Barta's bound for the XXZ model on a polyhedron of 2 triangles, 6 quadrilaterals and 6 pentagons

For 18 spins 1/2, H = Σ (−SᵢˣSⱼˣ − SᵢʸSⱼʸ + 2 SᵢᶻSⱼᶻ) over 30 bonds: the path 1–2–…–15, 1–6, 1–14, 2–5, 2–17, 3–12, 4–8, 4–11, 6–15, 7–9, 10–13, 10–15, 12–18, 14–16, 16–17, 16–18, 17–18. Bound the lowest energy E with total Sᶻ = 0, and the step from E to the lowest energy with Sᶻ = 1.

Bounds are rounded outwards (lower ones down, upper ones up) unless marked “about”, and the stars' minima are rounded down. Errors and the step's range come from the printed bounds.

Every exchange element is −1/2, though the graph has odd loops, so E ≥ min Hψ/ψ for any ψ > 0 on the 48,620 configurations with 9 spins down. If a counts antiparallel bonds, ψ = 1 has Hψ/ψ = 15 − 1.5a. As a is at most 25 and averages 30×2×9×9/(18×17) = 270/17, −22.5 ≤ E ≤ −8.823.

Take ψ = tᵃ with t = 1.41. Exchanging an antiparallel bond's spins adds −½t^(the change in a) to the diagonal energy. The worst configuration at each a:
a | configurations | down spins of the worst | Hψ/ψ
25 | 36 | {2,4,6,7,8,10,12,14,16} | −10 − ½(4 + 11t⁻³ + 10t⁻⁵) ≥ −14.860
24 | 6 | {1,2,4,7,9,12,13,15,16} | −9 − ½(8t⁻¹ + 4t⁻² + 8t⁻³ + 4t⁻⁵) ≥ −14.629
23 | 180 | {1,2,4,7,9,10,12,15,16} | −8 − ½(t + 1 + 8t⁻¹ + 3t⁻² + 5t⁻³ + 5t⁻⁵) ≥ −14.137
22 | 636 | {1,2,4,7,8,10,12,14,16} | −7 − ½(t³ + 2t + 3 + 4t⁻¹ + t⁻² + 5t⁻³ + 6t⁻⁵) ≥ −14.412
21 | 808 | {2,3,5,7,8,10,12,14,16} | −6 − ½(5t + 2 + 6t⁻¹ + 2t⁻² + 4t⁻³ + 2t⁻⁵) ≥ −14.049
20 | 2208 | {1,2,4,8,9,10,12,14,16} | −5 − ½(t⁵ + 2t² + t + 2 + 5t⁻¹ + 6t⁻³ + 3t⁻⁵) ≥ −14.593
19 | 3900 | {1,2,4,7,9,12,13,14,16} | −4 − ½(t⁵ + 2t³ + 2t + 2 + 4t⁻¹ + 2t⁻² + 4t⁻³ + 2t⁻⁵) ≥ −14.815
18 | 4916 | {1,2,4,7,9,11,13,14,16} | −3 − ½(t⁵ + t³ + t² + 3t + 1 + 8t⁻¹ + 2t⁻² + t⁻³) ≥ −14.316
17 | 7056 | {1,2,3,8,9,11,13,14,16} | −2 − ½(2t⁵ + t³ + t² + t + 3 + 6t⁻¹ + 3t⁻³) ≥ −14.837
16 | 7440 | {1,2,4,8,9,11,13,14,16} | −1 − ½(2t⁵ + 2t² + 4t + 2 + 6t⁻¹) ≥ −14.509
15 | 6988 | {1,4,5,6,8,10,11,14,16} | −½(2t⁵ + 2t³ + 2t² + 2t + 2 + 4t⁻¹ + t⁻³) ≥ −14.372
14 | 5964 | {1,2,3,7,8,12,13,14,16} | 1 − ½(2t⁵ + 4t³ + 4t + 4) ≥ −15.000
13 | 3768 | {1,2,3,4,8,12,13,14,16} | 2 − ½(3t⁵ + 2t² + 6t + 2) ≥ −13.578
12 | 2516 | {1…5,8,9,14,16} | 3 − ½(2t⁵ + 6t³ + 2t² + 2) ≥ −13.971
11 | 1260 | {1,2,3,5,6,7,12,13,14} | 4 − ½(2t⁵ + 6t³ + 2t² + t) ≥ −12.676
10 | 636 | {1,2,3,5…9,12} | 5 − ½(4t⁵ + 6t) ≥ −10.377
9 | 204 | {1…7,11,12} | 6 − ½(4t⁵ + 3t³ + t² + 1) ≥ −10.846
8 | 90 | {1,6,7,9,10,13,14,15,16} | 7 − ½(4t⁵ + 4t²) ≥ −8.123
6 | 8 | {1…9} | 9 − ½(6t⁵) ≥ −7.720
So E ≥ −15.000. Raising t worsens the row a = 14, and lowering it a = 25. Numerically, those values of a hold 0.12% and 41% of the true state's weight.

For comparison, a star of d bonds with Sᶻ = m has its lowest level at −Δ/4 − ½√((d+1)²/4 + (Δ² − 1)m²) if |m| ≤ (d − 1)/2, where Δ = 2 is the zz coupling. Its polarized states, at Δd/4, lie higher. H is half the sum of the stars of 3 and 4 bonds around every site, with the minima −0.5 − ½√(2² + 3×1²) and −0.5 − ½√(2.5² + 3×1.5²), so E ≥ ½(−12×1.823 − 6×2.303) = −17.847.

The eigenvector certifies −13.68715 ≤ E ≤ −13.68714. Barta's and Rayleigh's bounds, each optimized, with parameters counted after symmetry and errors relative to that upper end:
  tᵃ (1 parameter): −14.885 (8.8%) and −13.384 (2.2%)
  a factor per bond (4 parameters, 0.1 s): −14.730 (7.6%) and −13.467 (1.6%)
  + pairs at distance 2 (11 parameters, 0.2 s): −14.502 (6.0%) and −13.523 (1.2%)
  + all pairs (18 parameters, 0.3 s): −14.337 (4.7%) and −13.577 (0.80%)
Rayleigh's best t is about 1.614, and at its unrounded value Barta's bound is about −25.7.

With 8 spins down, such functions give [−14.819, −14.281]. So by them alone the step lies between −14.819 + 13.577 = −1.242 and −14.281 + 14.337 = 0.056, which doesn't even show its sign. That sector's eigenvector certifies [−14.42411, −14.42410], and the two eigenvectors narrow the difference to [−0.73697, −0.73695].